Proving the ground-state spin of a seven-site cluster with 16 bonds as a hopping varies

The seven sites have one orbital each, and the 16 bonds are 1–2–…–7, 1–3, 1–6, 1–7, 2–6, 2–7, 3–6, 3–7, 4–6, 4–7 and 5–7. The Hamiltonian is H = −t Σ hᵢⱼ + U Σ nᵢ↑nᵢ↓, where hᵢⱼ = Σσ (c†ᵢσ cⱼσ + h.c.) hops along a bond. Here t = −1 and U = 8, so energies are in units of |t|.

Let H(λ) be this Hamiltonian with the hopping on 5–6 and 5–7 multiplied by λ. E(S) is the finite model's lowest energy with five electrons and total spin S. Which spin is lowest at each point of 0.8 ≤ λ ≤ 1.6?

Lower bounds are rounded down, intervals where the spin is proved are rounded inwards, and those that contain a crossing outwards. Percentages come from the printed intervals.

Values on a grid prove nothing in between, but each E is a minimum of functions linear in λ, and so is concave. It therefore lies above the chord through any two lower bounds, between their points, and below the straight line ⟨H(λ)⟩ of any one trial state, whose slope is that state's hopping energy on the scaled bonds per unit λ. The lower bounds below come from verified Cholesky factorizations (the numbers of multiplets are 490 for S = 1/2 and 224 for S = 3/2; 0.4 s in all), and the lines from the lowest state at each point, rounded upwards.

λ | E(1/2) ≥ | line above E(1/2) | E(3/2) ≥ | line above E(3/2) | other spins ≥
0.8 | −5.7062 | −4.9235 − 0.9782λ | −5.8224 | −5.2683 − 0.6925λ | −5.7336
1.15 | −6.1007 | −4.638 − 1.2717λ | −6.1008 | −5.0842 − 0.8839λ | −5.9579
1.2 | −6.1652 | −4.5915 − 1.3113λ | −6.1456 | −5.059 − 0.9053λ | −5.9941
1.6 | −6.7491 | −4.191 − 1.5987λ | −6.5383 | −4.8526 − 1.0535λ | −6.3180

The lines above E(1/2) from λ = 1.2 and 1.6 meet at λ ≈ 1.3935, at a height of −6.4188. The nearest rival chord, under E(3/2), is at −6.3356 there and clears both ends too, so S = 1/2 on that whole interval. Between λ = 1.2 and 1.15, the chord under E(3/2) minus the line −4.5915 − 1.3113λ above E(1/2) goes from 0.01946 to −0.001305, which gives S = 1/2 from 1.2 down to 1.154. The points were chosen one at a time, each near the middle of a long stretch that was still open. Using every interval's chords and the lines from its two ends, they decide this much:

point added | proved | share of the range left open
0.8 and 1.6 | S = 3/2 on (0.8, 0.989); S = 1/2 on (1.301, 1.6) | 39%
1.2 | S = 3/2 on (0.8, 1.118); S = 1/2 on (1.162, 1.6) | 5.5%
1.15 | S = 3/2 on (0.8, 1.1499); S = 1/2 on (1.151, 1.6) | 0.14%

The quartet and the doublet cross somewhere in 1.1499 ≤ λ ≤ 1.1510. At λ = 1.15 their lines' slopes are −0.8839 and −1.2717, so raising λ favours the doublet.